Lehmann's bounds on three ¹Σ⁺ and two ³Σ⁺ levels of CH₃⁷⁺ (line with spacings R, 3R/2 and R, R = 1 bohr)

Two electrons move in the continuum around fixed nuclei: H(1), C, H(2) and H(3) lie on a line in that order, with spacings R, 3R/2 and R, where R = 1. In atomic units Ĥ = h₁ + h₂ + 1/r₁₂, with h = −∇²/2 − 1/r_H(1) − 6/r_C − 1/r_H(2) − 1/r_H(3). Energies omit the nuclear repulsion, 1/1 + 6/1 + 6/1.5 + 1/2.5 + 6/2.5 + 1/3.5 ≈ 14.086. The point group is C∞v, of whose rotations about the z axis only multiples of 45° are used to sort the states. In each of the sectors ¹Σ⁺ (totally symmetric) and ³Σ⁺, the levels are E₀ ≤ E₁ ≤ …, with each multiplet counted once. Enclose the lowest few together.

Energy bounds are rounded outwards (lower ones and ρ down, upper ones up), and certified gaps are rounded up. Heights above E₀ and their percentages come from the printed bounds.

The states of h below −2.83 are counted by the eigenvalues above 1 of its Birman–Schwinger kernel. Expanding that in 1540 Sturmians, with a bound on the rest, shows that eigenvalue number 16 is at most 0.965, so there are only 15: 7×σ + 3×π + δ. Gaussian orbitals |i⟩ approximate those, and 7×σ + 3×π + δ more allow for correlation. Bounds on their residuals prove h ≥ Σ eᵢ|i⟩⟨i| − 2.83(1 − P), where P projects on all 30. These are the main ones used below, with their radius about the centre of charge, their mean inverse distance from each kind of centre (which shows where they sit) and their e:

orbital | √⟨r²⟩ | ⟨1/r_H(1)⟩ | ⟨1/r_C⟩ | ⟨1/r_H(2)⟩ | ⟨1/r_H(3)⟩ | e
1σ | 0.442 | 1.00 | 6.00 | 0.67 | 0.40 | −20.072
2σ | 1.07 | 1.52 | 1.50 | 0.64 | 0.38 | −6.916
3σ | 1.02 | 0.78 | 1.48 | 0.91 | 0.48 | −6.540
4σ | 1.6 | 0.51 | 0.79 | 1.42 | 0.99 | −4.590
5σ | 1.7 | 1.04 | 0.85 | 0.57 | 0.46 | −3.779
6σ | 2.2 | 0.74 | 0.77 | 0.43 | 0.35 | −3.350

Without repulsion a configuration has its bare energy, the sum of its e. A state with an electron outside P is only known to lie above −20.072 − 2.83 = −22.902, a ceiling on every bound from these orbitals. Bazley's projection restores part of the repulsion: by Cauchy–Schwarz, 1/r₁₂ is at least the operator that is (Q r₁₂ Q)⁻¹ on a set Q of configurations and 0 elsewhere, so that replacement lowers every level.

Alone in Q, a configuration is lifted by 1/⟨r₁₂⟩, which is less than its true ⟨1/r₁₂⟩, while the others stay at their bare energies. The lowest few are:

sector | configuration | bare | ⟨r₁₂⟩ | bare + 1/⟨r₁₂⟩ | ⟨1/r₁₂⟩
¹Σ⁺ | (1σ)² | −20.072 − 20.072 = −40.144 | 0.3645 | −37.40 | 3.75
¹Σ⁺ | 1σ 2σ | −20.072 − 6.916 = −26.988 | 0.8560 | −25.82 | 1.54
¹Σ⁺ | 1σ 3σ | −20.072 − 6.540 = −26.612 | 1.024 | −25.64 | 1.39
¹Σ⁺ | 1σ 4σ | −20.072 − 4.590 = −24.662 | 1.697 | −24.07 | 0.785
¹Σ⁺ | 1σ 5σ | −20.072 − 3.779 = −23.851 | 1.556 | −23.21 | 0.861
³Σ⁺ | 1σ 2σ | −20.072 − 6.916 = −26.988 | 0.8990 | −25.88 | 1.33
³Σ⁺ | 1σ 3σ | −20.072 − 6.540 = −26.612 | 1.040 | −25.65 | 1.13
³Σ⁺ | 1σ 4σ | −20.072 − 4.590 = −24.662 | 1.703 | −24.07 | 0.728
³Σ⁺ | 1σ 5σ | −20.072 − 3.779 = −23.851 | 1.563 | −23.21 | 0.815
³Σ⁺ | 1σ 6σ | −20.072 − 3.350 = −23.422 | 1.931 | −22.90 | 0.667

That projection supplies a ρ ≤ Eₙ. Take the lowest n Ritz functions ψ of K correlated Gaussians, with upper bounds λ and residuals r = (Ĥ − λ)ψ. If their matrix of (Ĥ − x)(Ĥ − ρ) has k negative eigenvalues, then at least k levels lie between x and ρ, so Eₙ₋ₖ > x. That is Lehmann's bound. Even with half its kinetic energy, h is certified to stay above −42. So with T the electrons' kinetic energy and any s > 0, Ĥ + c ≥ (T + s)/2 for c = 84 + s/2. Dividing the product by Ĥ + c gives a weighted bound, in which (ρ + c)μ takes the place of ‖r‖² when x is near λ, for a certified μ ≥ 2⟨r|(T + s)⁻¹|r⟩. For comparison, "one by one" estimates the gap from applying that to single functions from the top down, each taking as its ρ the better of the result for the level above and Bazley's bound on it.

¹Σ⁺ has 14·15/2 (σ⊗σ) + 6·7/2 (π⊗π) + 2·3/2 (δ⊗δ) = 129 configurations. With Q made from the lowest orbitals:

orbitals | size of Q | E₀ ≥ | E₁ ≥ | E₂ ≥ | E₃ ≥
1 | 1 | −37.401 | −26.988 | −26.612 | −24.662
2 | 3 | −37.391 | −26.612 | −25.814 | −24.662
3 | 6 | −37.320 | −25.814 | −25.595 | −24.662
5 | 7 | −37.315 | −25.814 | −25.588 | −24.662
7 | 16 | −37.303 | −25.779 | −25.562 | −24.020
15 | 35 | −37.274 | −25.743 | −25.530 | −23.989
22 | 71 | −37.198 | −25.680 | −25.475 | −23.966
30 | 129 | −36.799 | −25.611 | −25.380 | −23.910

Take n = 3, ρ = −23.91, s = 20 and c = 94. In brackets is each Ritz value's gap to its weighted lower bound, with both rounded outwards:

K | λ₀ | λ₁ | λ₂ | seconds
12 | −36.475 (4.436) | −25.304 (14.761) | −25.113 (12.241) | 0.3
24 | −36.523 (0.267) | −25.526 (4.227) | −25.284 (3.587) | 0.5
48 | −36.539 (0.031) | −25.567 (0.628) | −25.329 (0.605) | 1.5
96 | −36.5409 (0.0041) | −25.573 (0.064) | −25.335 (0.066) | 4.7
192 | −36.54114 (0.00050) | −25.5744 (0.0067) | −25.3359 (0.0076) | 17
384 | −36.541178 (0.000057) | −25.5744 (0.0013) | −25.3359 (0.0014) | 72

At K = 384, the certified gaps compare with the estimates from the matrix's diagonal alone:

level | ‖r‖²/(ρ − λ) | unweighted gap | μ(ρ + c)/(ρ − λ) | weighted gap | one by one
E₀ | 7.14/12.631178 ≈ 0.57 | 0.58 | 1.01×10⁻⁵·70.09/12.631178 ≈ 5.6×10⁻⁵ | 0.000057 | 6.3×10⁻⁵
E₁ | 7.46/1.6644 ≈ 4.5 | 5.0 | 2.80×10⁻⁵·70.09/1.6644 ≈ 0.0012 | 0.0013 | 0.0081
E₂ | 7.27/1.4259 ≈ 5.1 | 4.7 | 2.67×10⁻⁵·70.09/1.4259 ≈ 0.0013 | 0.0014 | 0.0013

level | leading configurations (uncertified) | best enclosure | height above E₀
E₀ | (1σ)² 99% | [−36.541235, −36.541178] | —
E₁ | 1σ 2σ 94% | [−25.5757, −25.5744] | [10.965478, 10.966835] (±0.0062%)
E₂ | 1σ 3σ 93% | [−25.3373, −25.3359] | [11.203878, 11.205335] (±0.0065%)

³Σ⁺ has 14·13/2 (σ⊗σ) + 6·5/2 (π⊗π) + 2·1/2 (δ⊗δ) = 107 configurations. With Q made from the lowest orbitals:

orbitals | size of Q | E₀ ≥ | E₁ ≥ | E₂ ≥
2 | 1 | −26.612 | −25.876 | −24.662
3 | 3 | −25.869 | −25.650 | −24.662
7 | 10 | −25.843 | −25.628 | −24.035
15 | 24 | −25.814 | −25.606 | −24.008
22 | 55 | −25.771 | −25.572 | −23.989
30 | 107 | −25.727 | −25.536 | −23.957

Take n = 2, ρ = −23.957, s = 20 and c = 94. In brackets is each Ritz value's gap to its weighted lower bound, with both rounded outwards:

K | λ₀ | λ₁ | seconds
8 | −25.451 (14.713) | −25.295 (8.674) | 0.1
16 | −25.659 (4.466) | −25.456 (3.444) | 0.3
32 | −25.703 (0.774) | −25.515 (0.701) | 0.7
64 | −25.710 (0.098) | −25.523 (0.108) | 2.0
128 | −25.7116 (0.0079) | −25.5250 (0.0100) | 6.8
256 | −25.7116 (0.0014) | −25.5250 (0.0013) | 29

At K = 256, the certified gaps compare with the estimates from the matrix's diagonal alone:

level | ‖r‖²/(ρ − λ) | unweighted gap | μ(ρ + c)/(ρ − λ) | weighted gap | one by one
E₀ | 6.30/1.7546 ≈ 3.6 | 4.5 | 3.04×10⁻⁵·70.043/1.7546 ≈ 0.0012 | 0.0014 | 0.011
E₁ | 7.26/1.5680 ≈ 4.6 | 3.8 | 2.49×10⁻⁵·70.043/1.5680 ≈ 0.0011 | 0.0013 | 0.0011

level | leading configurations (uncertified) | best enclosure | height above E₀
E₀ | 1σ 2σ 98% | [−25.7130, −25.7116] | —
E₁ | 1σ 3σ 97% | [−25.5263, −25.5250] | [0.1853, 0.1880] (±0.72%)